# Bounds from the two-particle reduced Hamiltonian: 8 electrons in 6 orbitals of ZnH₂F₂²⁻ with its Zn–F5 bond stretched to 2.10 Å

ZnH₂F₂²⁻, tetrahedral at the metal, with its Zn–F5 bond stretched from 1.88 to 2.10 Å. Its heavy atoms lie in the xy plane. Bond lengths in Å: Zn–H2, Zn–H3 1.58. We keep 8 electrons in 6 localized RHF/def2-SVP orbitals, and freeze the other 44. Filled in the mean field: 1 = dyz(Zn), 2 = d(Zn), 3 = σ(Zn–H2), 4 = σ(Zn–H3). Empty: 5 = σ*(Zn–H2), 6 = σ*(Zn–H3). Only the repulsion integrals that round to at least 20 millihartree in size are kept, and the mean field of the others is included in h.

H = Σ h_pq E_pq + ½ Σ (pq|rs) (E_pq E_rs − δ_qr E_ps), where E_pq = a†_p↑ a_q↑ + a†_p↓ a_q↓. It is defined by these rounded integrals, in units of 10 millihartree, with h_pq = h_qp and (pq|rs) = (qp|rs) = (rs|pq). Any others are zero.
h11 = −486, h22 = −486, h33 = −229, h44 = −229, h55 = −183, h66 = −183, h23 = 1, h24 = 1, h25 = 5, h26 = 5, h34 = −5, h35 = −6, h36 = −9, h45 = −9, h46 = −6, h56 = −13
(11|11) = 114, (11|22) = 106, (11|33) = 33, (11|44) = 33, (11|55) = 39, (11|66) = 39, (22|22) = 114, (22|33) = 33, (22|44) = 33, (22|55) = 39, (22|66) = 39, (33|33) = 53, (33|44) = 21, (33|55) = 47, (33|66) = 24, (44|44) = 53, (44|55) = 24, (44|66) = 47, (55|55) = 46, (55|66) = 27, (66|66) = 46
(12|12) = 4, (35|35) = 11, (46|46) = 11, (56|56) = 2
(11|25) = −2, (11|26) = −2, (11|35) = 4, (11|46) = 4, (22|25) = −2, (22|26) = −2, (22|35) = 4, (22|36) = 2, (22|45) = 2, (22|46) = 4, (33|35) = −12, (33|45) = 3, (33|46) = 2, (33|56) = 2, (44|35) = 2, (44|36) = 3, (44|46) = −12, (44|56) = 2, (55|35) = −10, (55|45) = 2, (55|46) = 2, (66|35) = 2, (66|36) = 2, (66|46) = −10

Proved bounds are rounded outwards, and the gaps between them come from the printed numbers. Means, estimates and other approximate numbers below are rounded one at a time, so a list of them can miss its exact total in the last digit, and one that shows as zero may just be small. The bounds and gains that are used to compare choices come from unrounded coefficients, so a proof with rounded ones can differ from them. Choices that are combined are tuned again together, so their gains do not simply add.

The aim is to bound the lowest energy E of 8 electrons from below, with a proof that diagonalizes only a two-particle matrix.

## A trial state

H is small enough to diagonalize numerically, so we use the ground state and its energy to choose a short trial state, allowing up to nine configurations and 36 determinants in all. For an upper bound, mix these configurations, where |222↑0↓⟩ means a†_1↑ a†_1↓ a†_2↑ a†_2↓ a†_3↑ a†_3↓ a†_4↑ a†_6↓ acting on the vacuum, and so on:
φ1 = |222200⟩
φ2 = |222002⟩ + |220220⟩
φ3 = |222↑0↓⟩ − |222↓0↑⟩ + |22↑2↓0⟩ − |22↓2↑0⟩
The determinant |222200⟩ has the energy −2·486 − 2·486 − 2·229 − 2·229 + 114 + 114 + 53 + 53 + 4·106 + 4·33 + 4·33 + 4·33 + 4·33 + 4·21 − 2·4 = −1498. By the Slater–Condon rules, the lower triangle of ⟨φi|H + 1498|φj⟩ is
φ1: 0
φ2: 22, 290
φ3: 8, 16, 324
Take ψ = 50 φ1 − 4 φ2 − φ3. Then ⟨ψ|H + 1498|ψ⟩ = −4508 and ⟨ψ|ψ⟩ = 2536, so E ≤ −1498 − 4508/2536 ≤ −1499.77.

## Putting every pair in the lowest pair state

Each of N particles belongs to N − 1 pairs, so H is the sum over all pairs of M/(N − 1), where M = h(1) + h(2) + (N − 1) v(1, 2) is Coleman's reduced Hamiltonian for two particles, and v is the repulsion. If M's lowest eigenvalue is m, then M − m is a sum of projectors on pair states, each of which contributes the square of an operator that removes a pair. There are N(N − 1)/2 pairs, so E ≥ N m/2.

Write s12 for the singlet pair state of orbitals 1 and 2, t12 for their triplets, and so on. The diagonal of M is 2 h_pp + (N − 1)(pp|pp) for s_pp, and h_pp + h_qq + (N − 1)((pp|qq) ± (pq|pq)) for s_pq and t_pq. All eigenvalues below include the off-diagonal elements too, and were bounded in exact arithmetic.

With N = 8 electrons, the diagonal is
s11 −174, s12 −202, s13 −484, s14 −484, s15 −396, s16 −396, s22 −174, s23 −484, s24 −484, s25 −396, s26 −396, s33 −87, s34 −311, s35 −6, s36 −244, s44 −87, s45 −244, s46 −6, s55 −44, s56 −163, s66 −44
t12 −258, t13 −484, t14 −484, t15 −396, t16 −396, t23 −484, t24 −484, t25 −396, t26 −396, t34 −311, t35 −160, t36 −244, t45 −244, t46 −160, t56 −191
Its lowest singlet and triplet eigenvalues are at least −497.6 and −497.45, so E ≥ −4·497.6 = −1990.4.

The same can be done with the 4 holes. The completely filled state has the energy −886. Holes repel each other as electrons do, and their one-particle matrix is minus the Fock matrix of that state, h′_pq = −h_pq − Σ_r (2 (pq|rr) − (pr|rq)):
h′11 = −124, h′22 = −124, h′33 = −129, h′44 = −129, h′55 = −202, h′66 = −202, h′23 = −1, h′24 = −1, h′25 = 1, h′26 = 1, h′34 = 5, h′35 = 4, h′36 = −3, h′45 = −3, h′46 = 4, h′56 = 5

With N = 4 holes, the diagonal is
s11 94, s12 82, s13 −154, s14 −154, s15 −209, s16 −209, s22 94, s23 −154, s24 −154, s25 −209, s26 −209, s33 −99, s34 −195, s35 −157, s36 −259, s44 −99, s45 −259, s46 −157, s55 −266, s56 −317, s66 −266
t12 58, t13 −154, t14 −154, t15 −209, t16 −209, t23 −154, t24 −154, t25 −209, t26 −209, t34 −195, t35 −223, t36 −259, t45 −259, t46 −223, t56 −329
Its lowest singlet and triplet eigenvalues are at least −321.73 and −331.92, so E ≥ −886 − 2·331.92 = −1549.84.

Holes do better, so go on with holes. The bound is still about 50.1 below the upper bound.

## Limits on how the pairs can be distributed

From now on let s12 and t12 also stand for the mean numbers of hole pairs in those states, and n1 for the mean number of holes in orbital 1. Counting pairs gives 3 n1 = 2 s11 + Σ_q (s1q + t1q), over q ≠ 1. The bound lets all 6 pairs sit in one state, which fermions can't do. None of these quantities can be negative:
- 3 − Σ s, summed over all singlet states, which is half the excess of the total spin squared over its least value.
- 1 − n_p + s_pp, 2 − n_p − n_q + 2 s_pq and 6 − 3 n_p − 3 n_q + 2 t_pq, from squaring the operators that add a pair of holes (the D condition).
- n_p − 2 s_pp, n_p + s_pq − t_pq and 3 n_p − 3 s_pq − t_pq, from squaring the operators that flip a spin in p, or move a particle from p to q without or with a spin matrix (the G condition).
Subtracting any positive multiples of them from H only lowers it, and changes only the diagonal of M and a constant. Subtracting x s_pq or x t_pq lowers that element by 3x, and subtracting x n_p lowers each element by x for each of its particles in p.

Optimizing all 103 quantities together shows that they could raise the bound to about −1516.25 (computed, not proved), and we look for a short proof that comes close to that. We add a few quantities at a time, and stop when the rest would close little of the gap to the upper bound.

## Round 1

The bound so far would be reached by about these numbers of pairs, after sharing out any under 0.1 among the rest:
t36 = 0.11, t45 = 0.11, t56 = 5.78
They imply n ≈ (0.00, 0.00, 0.04, 0.04, 1.96, 1.96), against (0.00, 0.00, 0.01, 0.01, 1.99, 1.99) in ψ. By itself a quantity can help only if it is negative for these numbers, and it can be used most heavily if it is nearly zero in ψ. Each table has a selection of the quantities not yet subtracted. Of those that are clearly negative, it has up to seven that are most negative compared with their effect on M, and any with Σ s. Of those that are clearly positive, it has the one that is smallest in ψ. The last column is what each quantity would add alone, with the best multiples (computed, not proved).

| quantity | for these numbers | in ψ | gain |
| --- | --- | --- | --- |
| 3 − Σ s | 3.00 | 0.00 | 0.0 |
| 1 − n5 + s55 | −0.96 | 0.01 | 24.8 |
| 1 − n6 + s66 | −0.96 | 0.01 | 24.8 |
| n3 + s36 − t36 | −0.07 | 0.00 | 0.8 |
| n4 + s45 − t45 | −0.07 | 0.00 | 0.8 |
| 2 − n5 − n6 + 2 s56 | −1.93 | 0.00 | 3.5 |
| n5 + s56 − t56 | −3.82 | 0.01 | 6.8 |
| n6 + s56 − t56 | −3.82 | 0.01 | 6.8 |

Optimizing these together, and leaving out those that add little, leads us to subtract
16.5(1 − n5 + s55) + 16.4(1 − n6 + s66) + 1.2(2 − n5 − n6 + 2 s56)

This leaves the constant 35.3 to pay, and the diagonal of M becomes
s11 94, s12 82, s13 −154, s14 −154, s15 −191.3, s16 −191.4, s22 94, s23 −154, s24 −154, s25 −191.3, s26 −191.4, s33 −99, s34 −195, s35 −139.3, s36 −241.4, s44 −99, s45 −241.3, s46 −139.4, s55 −280.1, s56 −288.9, s66 −280
t12 58, t13 −154, t14 −154, t15 −191.3, t16 −191.4, t23 −154, t24 −154, t25 −191.3, t26 −191.4, t34 −195, t35 −205.3, t36 −241.4, t45 −241.3, t46 −205.4, t56 −293.7
Its lowest singlet and triplet eigenvalues are at least −297.5 and −297.52, so E ≥ −886 − 2·297.52 − 35.3 = −1516.34.

## Where the slack is

As we saw, all the quantities together give about −1516.25. They only change the diagonal of M. The full D, Q and G conditions, whose squares also mix different orbitals, would give about −1499.92 with the same limit on the spin (both computed, not proved).

The lower bound is at most 16.57 below the upper bound. Evaluating each nonnegative part in ψ shows where that slack lies.

| part | slack |
| --- | --- |
| 16.5(1 − n5 + s55) | 0.10 |
| 16.4(1 − n6 + s66) | 0.10 |
| 1.2(2 − n5 − n6 + 2 s56) | 0.00 |
| the pairs above the lowest eigenvalue of M | 16.35 |
| rounding of the total and of the rows above | 0.02 |

## Result

So −1516.34 ≤ E ≤ −1499.77 is proved for this Hamiltonian. The window is 16.57 wide (about 166 millihartree). Diagonalizing in floating point gives E ≈ −1499.90, which isn't part of the proof.

# The same method for 8 electrons in 6 orbitals of the singlet [C]1NO1

The singlet CHNO (SMILES [C]1NO1). Bond lengths in Å: C–O 1.29. We keep 8 electrons in 6 localized RHF/6-31G orbitals, and freeze the other 14. Filled in the mean field: 1 = σ(C–O), 2 = sp(O), 3 = p(O), 4 = sp(C). Empty: 5 = p(C), 6 = σ*(C–O). Only the repulsion integrals that round to at least 30 millihartree in size are kept, and the mean field of the others is included in h.

H = Σ h_pq E_pq + ½ Σ (pq|rs) (E_pq E_rs − δ_qr E_ps), where E_pq = a†_p↑ a_q↑ + a†_p↓ a_q↓. It is defined by these rounded integrals, in units of 10 millihartree, with h_pq = h_qp and (pq|rs) = (qp|rs) = (rs|pq). Any others are zero.
h11 = −513, h22 = −485, h33 = −453, h44 = −322, h55 = −332, h66 = −365, h12 = −31, h14 = −12, h16 = 50, h24 = 1, h26 = 12, h34 = −1, h35 = 34, h46 = −32, h56 = 1
(11|11) = 83, (11|22) = 61, (11|33) = 65, (11|44) = 41, (11|55) = 49, (11|66) = 69, (22|22) = 89, (22|33) = 70, (22|44) = 27, (22|55) = 36, (22|66) = 51, (33|33) = 72, (33|44) = 32, (33|55) = 42, (33|66) = 55, (44|44) = 66, (44|55) = 54, (44|66) = 49, (55|55) = 57, (55|66) = 53, (66|66) = 66
(12|12) = 4, (13|13) = 6, (16|16) = 17, (23|23) = 11, (26|26) = 4, (35|35) = 7, (45|45) = 9, (46|46) = 5, (56|56) = 3
(11|12) = 5, (11|16) = −11, (11|26) = −6, (11|35) = −6, (11|46) = 7, (22|16) = −17, (22|26) = 6, (22|35) = −15, (22|46) = 5, (33|12) = 3, (33|16) = −14, (33|35) = −12, (33|46) = 5, (44|16) = 10, (44|26) = −5, (44|35) = 8, (44|46) = −4, (55|16) = 7, (55|26) = −4, (55|35) = 5, (66|26) = −5, (66|46) = 4
(12|16) = −3, (12|26) = −3, (13|23) = 4, (13|56) = 3, (16|35) = 9, (23|25) = −4

The aim is to bound the lowest energy E of 8 electrons from below, with a proof that diagonalizes only a two-particle matrix.

## A trial state

H is small enough to diagonalize numerically, so we use the ground state and its energy to choose a short trial state, allowing up to nine configurations and 36 determinants in all. For an upper bound, mix these configurations, where |22↑2↓0⟩ means a†_1↑ a†_1↓ a†_2↑ a†_2↓ a†_3↑ a†_4↑ a†_4↓ a†_5↓ acting on the vacuum, and so on:
φ1 = |222200⟩
φ2 = |↑2↑2↓↓⟩ − |↑2↓2↑↓⟩ − |↓2↑2↓↑⟩ + |↓2↓2↑↑⟩
φ3 = |222020⟩
φ4 = |022202⟩
φ5 = |220220⟩
φ6 = |22↑2↓0⟩ − |22↓2↑0⟩
φ7 = |222002⟩
φ8 = |222↑0↓⟩ − |222↓0↑⟩
φ9 = |↑2022↓⟩ − |↓2022↑⟩
The determinant |222200⟩ has the energy −2·513 − 2·485 − 2·453 − 2·322 + 83 + 89 + 72 + 66 + 4·61 + 4·65 + 4·41 + 4·70 + 4·27 + 4·32 − 2·4 − 2·6 − 2·11 = −2094. By the Slater–Condon rules, the lower triangle of ⟨φi|H + 2094|φj⟩ is
φ1: 0
φ2: 36, 750
φ3: 9, 0, 65
φ4: 17, 30, 0, 233
φ5: 7, 30, 0, 0, 131
φ6: 0, 84, 0, 0, 34, 100
φ7: 5, 0, 3, 0, 0, 0, 172
φ8: −4, 0, 0, 0, 0, 0, 12, 148
φ9: 0, 92, 0, 0, 84, 36, 0, 0, 556
Take ψ = 100 φ1 − 5 φ2 − 13 φ3 − 7 φ4 − 6 φ5 + 5 φ6 − 3 φ7 + 3 φ8 + φ9. Then ⟨ψ|H + 2094|ψ⟩ = −49086 and ⟨ψ|ψ⟩ = 10433, so E ≤ −2094 − 49086/10433 ≤ −2098.70.

## Putting every pair in the lowest pair state

All eigenvalues below include the off-diagonal elements too, and were bounded in exact arithmetic.

With N = 8 electrons, the diagonal is
s11 −445, s12 −543, s13 −469, s14 −548, s15 −502, s16 −276, s22 −347, s23 −371, s24 −618, s25 −565, s26 −465, s33 −402, s34 −551, s35 −442, s36 −433, s44 −182, s45 −213, s46 −309, s55 −265, s56 −305, s66 −268
t12 −599, t13 −553, t14 −548, t15 −502, t16 −514, t23 −525, t24 −618, t25 −565, t26 −521, t34 −551, t35 −540, t36 −433, t45 −339, t46 −379, t56 −347
Its lowest singlet and triplet eigenvalues are at least −636.61 and −638.69, so E ≥ −4·638.69 = −2554.76.

The same can be done with the 4 holes. The completely filled state has the energy −1623. Holes repel each other as electrons do, and their one-particle matrix is minus the Fock matrix of that state, h′_pq = −h_pq − Σ_r (2 (pq|rr) − (pr|rq)):
h′11 = −113, h′22 = −75, h′33 = −123, h′44 = −136, h′55 = −174, h′66 = −226, h′12 = 24, h′14 = 12, h′16 = −14, h′24 = −1, h′26 = 14, h′34 = 1, h′35 = −5, h′46 = −2, h′56 = −1

With N = 4 holes, the diagonal is
s11 23, s12 7, s13 −23, s14 −126, s15 −140, s16 −81, s22 117, s23 45, s24 −130, s25 −141, s26 −136, s33 −30, s34 −163, s35 −150, s36 −184, s44 −74, s45 −121, s46 −200, s55 −177, s56 −232, s66 −254
t12 −17, t13 −59, t14 −126, t15 −140, t16 −183, t23 −21, t24 −130, t25 −141, t26 −160, t34 −163, t35 −192, t36 −184, t45 −175, t46 −230, t56 −250
Its lowest singlet and triplet eigenvalues are at least −270.02 and −254.92, so E ≥ −1623 − 2·270.02 = −2163.04.

Holes do better, so go on with holes. The bound is still about 64.3 below the upper bound.

## Limits on how the pairs can be distributed

From now on let s12 and t12 also stand for the mean numbers of hole pairs in those states, and n1 for the mean number of holes in orbital 1. Counting pairs gives 3 n1 = 2 s11 + Σ_q (s1q + t1q), over q ≠ 1. None of these quantities can be negative:
- 3 − Σ s, summed over all singlet states, which is half the excess of the total spin squared over its least value.
- 1 − n_p + s_pp, 2 − n_p − n_q + 2 s_pq and 6 − 3 n_p − 3 n_q + 2 t_pq, from squaring the operators that add a pair of holes (the D condition).
- n_p − 2 s_pp, n_p + s_pq − t_pq and 3 n_p − 3 s_pq − t_pq, from squaring the operators that flip a spin in p, or move a particle from p to q without or with a spin matrix (the G condition).
Subtracting x s_pq or x t_pq lowers that element by 3x, and subtracting x n_p lowers each element by x for each of its particles in p.

Optimizing all 103 quantities together shows that they could raise the bound to about −2115.74 (computed, not proved), and we look for a short proof that comes close to that.

## Round 1

The bound so far would be reached by about these numbers of pairs, after sharing out any under 0.1 among the rest:
s11 = 0.16, s46 = 0.35, s66 = 5.49
They imply n ≈ (0.11, 0.00, 0.00, 0.12, 0.00, 3.78), against (0.02, 0.00, 0.02, 0.04, 1.95, 1.98) in ψ. That puts more than two holes in orbital 6. The last column is what each quantity would add alone, with the best multiples (computed, not proved).

| quantity | for these numbers | in ψ | gain |
| --- | --- | --- | --- |
| 3 − Σ s | −3.00 | 0.00 | 15.1 |
| n4 − 2 s44 | 0.12 | 0.00 | 0.0 |
| n6 − 2 s66 | −7.20 | 0.01 | 23.5 |
| 6 − 3 n1 − 3 n6 + 2 t16 | −5.65 | 0.01 | 30.1 |
| 6 − 3 n2 − 3 n6 + 2 t26 | −5.33 | 0.07 | 28.7 |
| 6 − 3 n3 − 3 n6 + 2 t36 | −5.33 | 0.05 | 29.7 |
| 6 − 3 n4 − 3 n6 + 2 t46 | −5.68 | 0.06 | 28.9 |
| 6 − 3 n5 − 3 n6 + 2 t56 | −5.33 | 0.01 | 13.9 |

Optimizing these together, and leaving out those that add little, leads us to subtract
5.8(6 − 3 n1 − 3 n6 + 2 t16)

This leaves the constant 34.8 to pay, and the diagonal of M becomes
s11 57.8, s12 24.4, s13 −5.6, s14 −108.6, s15 −122.6, s16 −46.2, s22 117, s23 45, s24 −130, s25 −141, s26 −118.6, s33 −30, s34 −163, s35 −150, s36 −166.6, s44 −74, s45 −121, s46 −182.6, s55 −177, s56 −214.6, s66 −219.2
t12 0.4, t13 −41.6, t14 −108.6, t15 −122.6, t16 −183, t23 −21, t24 −130, t25 −141, t26 −142.6, t34 −163, t35 −192, t36 −166.6, t45 −175, t46 −212.6, t56 −232.6
Its lowest singlet and triplet eigenvalues are at least −237.36 and −237.56, so E ≥ −1623 − 2·237.56 − 34.8 = −2132.92.

## Round 2

The bound so far would be reached by about these numbers of pairs, after sharing out any under 0.1 among the rest:
t13 = 0.16, t56 = 5.84
They imply n ≈ (0.05, 0.00, 0.05, 0.00, 1.95, 1.95).

| quantity | for these numbers | in ψ | gain |
| --- | --- | --- | --- |
| 3 − Σ s | 3.00 | 0.00 | 0.0 |
| 1 − n5 + s55 | −0.95 | 0.02 | 9.2 |
| 1 − n6 + s66 | −0.95 | 0.01 | 9.2 |
| n1 + s13 − t13 | −0.11 | 0.01 | 1.3 |
| n3 + s13 − t13 | −0.11 | 0.02 | 1.9 |
| 2 − n5 − n6 + 2 s56 | −1.89 | 0.00 | 5.7 |
| n5 + s56 − t56 | −3.89 | 0.02 | 11.6 |
| n6 + s56 − t56 | −3.89 | 0.05 | 11.2 |

Optimizing these together with the ones subtracted earlier, and leaving out those that add little, leads us to subtract, in all,
4.5(1 − n6 + s66) + 12(6 − 3 n1 − 3 n6 + 2 t16) + 3.1(n5 + s56 − t56)

This leaves the constant 76.5 to pay, and the diagonal of M becomes
s11 95, s12 43, s13 13, s14 −90, s15 −107.1, s16 −4.5, s22 117, s23 45, s24 −130, s25 −144.1, s26 −95.5, s33 −30, s34 −163, s35 −153.1, s36 −143.5, s44 −74, s45 −124.1, s46 −159.5, s55 −183.2, s56 −203.9, s66 −186.5
t12 19, t13 −23, t14 −90, t15 −107.1, t16 −178.5, t23 −21, t24 −130, t25 −144.1, t26 −119.5, t34 −163, t35 −195.1, t36 −143.5, t45 −178.1, t46 −189.5, t56 −203.3
Its lowest singlet and triplet eigenvalues are at least −209.17 and −209.14, so E ≥ −1623 − 2·209.17 − 76.5 = −2117.84.

## Where the slack is

As we saw, all the quantities together give about −2115.74. They only change the diagonal of M. The full D, Q and G conditions, whose squares also mix different orbitals, would give about −2099.39 with the same limit on the spin (both computed, not proved).

The lower bound is at most 19.14 below the upper bound.

| part | slack |
| --- | --- |
| 4.5(1 − n6 + s66) | 0.03 |
| 12(6 − 3 n1 − 3 n6 + 2 t16) | 0.12 |
| 3.1(n5 + s56 − t56) | 0.05 |
| the pairs above the lowest eigenvalue of M | 18.93 |
| rounding of the total and of the rows above | 0.01 |

## Result

So −2117.84 ≤ E ≤ −2098.70 is proved for this Hamiltonian. The window is 19.14 wide (about 191 millihartree). Diagonalizing in floating point gives E ≈ −2099.18, which isn't part of the proof.